Casimir bounds for Ni₁₂ as a trivalent cage of 4 quadrilaterals and 4 pentagons

All 12 sites are Ni²⁺ (s = 1). H = Σ J Sᵢ·Sⱼ over 18 bonds (model values, cm⁻¹):
J = 12 on the path 1–2–…–12, 1–4, 1–7, 2–8, 3–12, 5–11, 6–10, 9–12
Bound E₀, the lowest of its 531,441 energies, by splitting H into solvable pieces.

Bounds are rounded outwards (lower ones down, upper ones up). Gaps, the slack and its shares come from the printed numbers.

If H is a sum of pieces, E₀ is at least the sum of their lowest eigenvalues. S(A) sums the spins on the sites A, so S(A)² = Σ s(s+1) + 2Σ Sᵢ·Sⱼ. Two such spins of sizes a and b, coupled to c (written a ⊗ b → c), have S(A)·S(B) = [c(c+1) − a(a+1) − b(b+1)]/2. Images are under the 8 symmetries generated by (3 8)(4 7)(5 6)(9 12)(10 11), (1 2)(3 7)(4 8)(5 9)(6 12)(10 11) and (1 11 2 10)(3 9 7 5)(4 12 8 6).

Minimizing each bond, E₀ ≥ −18×12×1×(1 + 1) = −432. That would need S₁·S(2,4,7) = −3×2 = −6, below its minimum −4.

A star is a site with some of its neighbours. A linear program shares the couplings among stars:
  6 S₁·S(2,4,7) ≥ −6×1×(3 + 1) = −24; likewise S₂·S(1,3,8), S₁₀·S(6,9,11) and S₁₁·S(5,10,12)
  6 S₃·S(2,4,12) ≥ −6×1×(3 + 1) = −24 [8 images]
Pairs in several pieces get their full J: 2×6 = 12 on 1–2, 1–4, 3–4, 3–12 (and pairs equivalent by symmetry). So E₀ ≥ −4×24 − 8×24 = −288. Bicliques such as S(1,3)·S(2,4) gain nothing.

S(A)², S(B)² and S(A)·S(B) commute, so mixed pieces are solvable too, bonded or not:
  −0.3 S(1,3,4)·S(5,6,11) + 0.125 S(1,3,4)² + 0.125 S(5,6,11)² is least at 0 ⊗ 0 → 0: −0.3×0 + 0.125×0 + 0.125×0 = 0 [4 images]
  −0.2 S(1,4)·S(5,6,11,12) + 0.1 S(1,4)² + 0.05 S(5,6,11,12)² is least at 2 ⊗ 4 → 6: −0.2×8 + 0.1×6 + 0.05×20 = 0 [8 images]
  −0.1 S(3,12)·S(1,2,7,8) + 0.025 S(3,12)² + 0.05 S(1,2,7,8)² is least at 0 ⊗ 0 → 0: −0.1×0 + 0.025×0 + 0.05×0 = 0 [8 images]
  −0.7 S(3,12)·S(2,5,8,11) + 0.25 S(3,12)² + 0.25 S(2,5,8,11)² is least at 0 ⊗ 0 → 0: −0.7×0 + 0.25×0 + 0.25×0 = 0 [4 images]
  −0.2 S(3,12)·S(1,4,5) + 0.1 S(3,12)² + 0.05 S(1,4,5)² is least at 2 ⊗ 3 → 5: −0.2×6 + 0.1×6 + 0.05×12 = 0 [8 images]
  5.6 S₁·S(2,4,7) + 0.9 S(2,4,7)² is least at 1 ⊗ 3 → 2: 5.6×(−4) + 0.9×12 = −11.6 [4 images]
  0.1 S(1,2,10,11)² ≥ 0
  5.75 S₃·S(2,4,12) + 0.95 S(2,4,12)² is least at 1 ⊗ 3 → 2: 5.75×(−4) + 0.95×12 = −11.6 [8 images]
  0.2 S₁·S₂ ≥ −0.2×1×(1 + 1) = −0.4; likewise S₁₀·S₁₁
  −3.95 S₁·S₃ ≥ −3.95×1×1 = −3.95; likewise S₁·S₈, S₂·S₄, S₂·S₇, S₅·S₁₀, S₆·S₁₁, S₉·S₁₁ and S₁₀·S₁₂
Pairs in several pieces get their full J: 2×5.6 + 2×0.2 + 4×0.1 = 12 on 1–2; 1.9 + 1.8 + 0.25 + 3×0.1 − 0.1 − 0.2 − 3.95 = 0 on 1–3; 5.75 + 5.6 + 0.5 + 0.25 + 0.2 + 5×0.1 − 0.1 − 0.7 = 12 on 1–4; 1.9 + 0.1 − 0.1 − 3×0.2 − 2×0.3 − 0.7 = 0 on 1–5; 0.5 − 0.1 − 2×0.2 = 0 on 1–9; 0.5 + 0.2 − 2×0.2 − 0.3 = 0 on 1–10; 2×5.75 + 2×0.25 + 4×0.1 − 2×0.2 = 12 on 3–4; 1.9 − 0.1 − 4×0.2 − 0.3 − 0.7 = 0 on 3–5; 0.5 − 2×0.1 − 0.3 = 0 on 3–6; 2×0.1 − 2×0.1 = 0 on 3–7; 1.8 + 2×0.1 − 2×0.1 − 2×0.2 − 2×0.7 = 0 on 3–8; 2×5.75 + 0.5 + 2×0.2 + 2×0.1 + 2×0.05 − 2×0.2 − 0.3 = 12 on 3–12 (and pairs equivalent by symmetry). Subtract the squares' s(s+1) terms, 51×2 = 102. So E₀ ≥ −4×11.6 − 8×11.6 − 2×0.4 − 8×3.95 − 102 = −273.6.

Any state's mean energy bounds E₀ from above. A collinear state with 2, 4, 6, 7, 9, 11 down frustrates 3–12, 6–7 and gives −16×12 + 2×12 = −168. In a coupled state Sᵢ acts as gᵢS(A) (projection theorem), with g = 1 at first. Joining A to B adds the energy K times the product S(A)·S(B), where K = Σ J gᵢgⱼ over the bonds between them:
  Align S(1,8) to 2: g = 1/2.
  Align S(2,4) to 2: g = 1/2.
  Align S(5,10) to 2: g = 1/2.
  Align S(9,11) to 2: g = 1/2.
  S(5,10) with S₆, 2 ⊗ 1 → 1: product (2 − 6 − 2)/2 = −3, K = 2×12×(1/2) = 12, energy −36; g scales by (6 − 3)/2 = 3/2 and −1/2.
  S(5,6,10) with S₁₂, 1 ⊗ 1 → 2: product (6 − 2 − 2)/2 = 1, K = 0, energy 0; g scales by 1/2 and 1/2.
  S(5,6,10,12) with S(9,11), 2 ⊗ 2 → 0: product (0 − 6 − 6)/2 = −6, K = 3×12×(3/8)×(1/2) + 2×12×(1/2)×(1/2) = 12.75, energy −76.5.
  S(1,8) with S₇, 2 ⊗ 1 → 1: product (2 − 6 − 2)/2 = −3, K = 2×12×(1/2) = 12, energy −36; g scales by (6 − 3)/2 = 3/2 and −1/2.
  S(2,4) with S₃, 2 ⊗ 1 → 1: product (2 − 6 − 2)/2 = −3, K = 2×12×(1/2) = 12, energy −36; g scales by (6 − 3)/2 = 3/2 and −1/2.
  S(1,7,8) with S(2,3,4), 1 ⊗ 1 → 0: product (0 − 2 − 2)/2 = −2, K = 3×12×(3/4)×(3/4) = 20.25, energy −40.5.
So E₀ ≤ −3×36 − 76.5 − 40.5 = −225, with S = 0.

method | certified E₀ | relative gap to −243.95
18 bonds | ≥ −432.00 | 77%
+ 48 stars | ≥ −288.00 | 18%
+ 4 bicliques | ≥ −288.00 | 18%
55 pieces as above | ≥ −273.60 | 12%
best mixed pieces found on pairs, ≤ 6 connected sites, stars or bicliques (<0.1 s) | ≥ −272.33 | 12%
SDP, ⟨O†O⟩ ≥ 0 for O linear in the spins (12 moments, <0.1 s) | ≥ −364.90 | 50%
SDP, O quadratic (321 moments, 0.4 s) | ≥ −251.79 | 3.2%
collinear | ≤ −168.00 | 31%
coupled | ≤ −225.00 | 7.8%
matrix-product state (80 multiplets kept, S = 0, 2 s) | ≤ −243.95 | 0

Uncertified ⟨Sᵢ·Sⱼ⟩, averaged over images, in the matrix-product state (coupled state in brackets): −1.266 (−1.125) on 1–2, −1.255 (−1.313) on 1–4, −1.222 (−1.500) on 3–4, −0.717 (0.000) on 3–12. The last split's slack, −243.95 + 273.6 = 29.65, divides among its pieces by how far their means in that state (from unrounded correlations) exceed their minima:
piece | mean | minimum | share with images
5.75 S₃·S(2,4,12) + 0.95 S(2,4,12)² | −10.41 | −11.6 | 32%
−0.7 S(3,12)·S(2,5,8,11) + 0.25 S(3,12)² + 0.25 S(2,5,8,11)² | 1.67 | 0 | 23%
−3.95 S₁·S₃ | −3.59 | −3.95 | 10%
−0.2 S(3,12)·S(1,4,5) + 0.1 S(3,12)² + 0.05 S(1,4,5)² | 0.33 | 0 | 9%
−0.2 S(1,4)·S(5,6,11,12) + 0.1 S(1,4)² + 0.05 S(5,6,11,12)² | 0.28 | 0 | 8%
−0.3 S(1,3,4)·S(5,6,11) + 0.125 S(1,3,4)² + 0.125 S(5,6,11)² | 0.51 | 0 | 7%
5.6 S₁·S(2,4,7) + 0.9 S(2,4,7)² | −11.17 | −11.6 | 6%
−0.1 S(3,12)·S(1,2,7,8) + 0.025 S(3,12)² + 0.05 S(1,2,7,8)² | 0.16 | 0 | 4%
0.2 S₁·S₂ | −0.25 | −0.4 | 1%
0.1 S(1,2,10,11)² | 0.28 | 0 | 1%
Rounding makes the shares total 101%.